A one-dimensional cluster A₂BC with contact forces

The real line holds two bosons A of mass 2, one particle B of mass 1 and one particle C of mass 1. H = Σpᵢ²/2mᵢ + Σgᵢⱼδ(xᵢ − xⱼ) over six pairs (ħ = 1), where g(AA) = −4, g(AB) = −2, g(AC) = −1 and g(BC) = 2. Is A₂BC stable, and where is the bottom E of its spectrum?

Decimal bounds, including those on the margin of stability, are rounded outwards (lower ones down, upper ones up). Percentages come from the printed bounds.

A pair of reduced mass μ has the cusp exp(−κ|x|), with κ = −μg: κ(AA) = 4 × 1 = 4, κ(AB) = 2 × 2/3 = 4/3, κ(AC) = 1 × 2/3 = 2/3 and κ(BC) = −2 × 1/2 = −1. So A₂ is bound at −½ × 4 × 4 = −8, AB is bound at −½ × 4/3 × 2 = −4/3 and AC is bound at −½ × 2/3 × 1 = −1/3.

Hall–Post: the internal kinetic energy is the sum of the pairs' relative ones with weights (mᵢ + mⱼ)/6, and each weight divides that pair's energy. Dropping the BC repulsion leaves E ≥ −8/(2/3) − 2 × (4/3)/(1/2) − 2 × (1/3)/(1/2) = −56/3 ≥ −18.6667.

Barta: E is at least the least Hψ/ψ of any positive ψ. The product ψ of the six cusps cancels every δ, and decays in each gap at the rate a = Σκ of the pairs spanning it. With vᵢ = −∂ᵢ ln ψ/mᵢ, the six orderings up to reflection have
ordering | a | v | Hψ/ψ = −Σ½mv² | probability
AABC | 6, 4, 1/3 | −3, 1, 11/3, 1/3 | −9 − 1 − 121/18 − 1/18 = −151/9 | 225/1144
AACB | 6, 4, 5/3 | −3, 1, 7/3, 5/3 | −9 − 1 − 49/18 − 25/18 = −127/9 | 45/1144
ABAC | 6, 5, 1/3 | −3, 1, 7/3, 1/3 | −9 − 1/2 − 49/9 − 1/18 = −15 | 45/286
ABCA | 6, 5, 6 | −3, 1, −1, 3 | −9 − 1/2 − 1/2 − 9 = −19 | 5/572
ACAB | 6, 5, 5/3 | −3, 1, 5/3, 5/3 | −9 − 1/2 − 25/9 − 25/18 = −41/3 | 9/286
BAAC | 5/3, 5, 1/3 | −5/3, −5/3, 7/3, 1/3 | −25/18 − 25/9 − 49/9 − 1/18 = −29/3 | 81/143
The least value, in ABCA, proves E ≥ −19. The probabilities go as 1/Πa, and averaging gives E ≤ −1757/143 ≤ −12.2867.

The v need not be a gradient. Squaring ∂ᵢ + mᵢvᵢ proves E ≥ −max Σ½mv² whenever the separation speeds of two neighbours, before and after their exchange, add up to at least −2g: 8 for AA, 4 for AB, 2 for AC and −4 for BC. The optimum rounds to this, with v reversed and negated in mirror images.
ordering | v | Σ½mv²
AABC | −2.76, 1.24, 2.79, 0.23 | 13.0737
AACB | −2.87, 1.13, 2.46, 1.02 | 13.0598
ABAC | −2.68, −0.07, 2.38, 0.67 | 13.0737
ABCA | −2.36, 0.83, −1.17, 2.54 | 13.0501
ACAB | −2.89, 0.74, 1.41, 2.22 | 13.0782
BAAC | −2.89, −1.5, 2.5, 0.87 | 13.0545
In BAAC, for instance, BA has 1.39 + 2.61 = 4 with ABAC, AA has 2 × 4 = 8 and AC has −1.63 + 3.63 = 2 with BACA. Hence E ≥ −13.0782.

For an upper bound, let the rate in a gap depend freely on the two groups that it separates: a = 5.6 for A–ABC, 2.5 for B–A₂C, 0.37 for C–A₂B, 3.3 for A₂–BC and 5.4 for AB–AC.
ordering | probability, rounded to sum to 1 | v | Σ½mv² | contacts Σga
AABC | 0.3069 | −2.8, 1.15, 2.93, 0.37 | 13.52 | −22.4 − 6.6 + 0.74 = −28.26
AACB | 0.0454 | −2.8, 1.15, 0.8, 2.5 | 12.61 | −22.4 − 3.3 + 5 = −20.7
ABAC | 0.1875 | −2.8, 0.2, 2.515, 0.37 | 14.25 | −11.2 − 10.8 − 0.37 = −22.37
ABCA | 0.0124 | −2.8, 0.2, −0.2, 2.8 | 15.72 | −11.2 + 10.8 − 5.6 = −6
ACAB | 0.0277 | −2.8, 0.2, 1.45, 2.5 | 13.09 | −5.6 − 5.4 − 5 = −16
BAAC | 0.4201 | −2.5, −1.45, 2.515, 0.37 | 11.62 | −5 − 21.6 − 0.37 = −26.97
The unrounded entries give E ≤ −12.8193, and sums of 3, 8 and 24 such functions, with identical particles told apart and then symmetrized, give −12.8792, −12.9107 and −12.9159 (1.2 s).

Against E ≤ −12.9159, relative gaps are 45% for Hall–Post, 47% for Barta and 1.2% for the unrounded v, whose bound is −13.0658 (20 ms). Dropping the BC repulsion lowers that to −14.218. Uncertified, the optimum's multipliers (and the trial state) give probability 0.339 (0.387) to BAAC, 0.328 (0.318) to AABC and 0.183 (0.189) to ABAC, the trial state's three likeliest orderings, while ⟨δ⟩ is 4.23 (4.22) for AA, 2.09 (2.13) for AB, 0.68 (0.50) for AC and 0.25 (0.29) for BC.

The same bound on the fragments gives thresholds of at least −12.8133 for C + A₂B, at least −9.3509 for B + A₂C, −8 for A₂ + BC, −5/3 for AB + AC and at least −1.4016 for A + ABC. So A₂BC is stable, by at least 0.1026, or about 0.79% of |E|.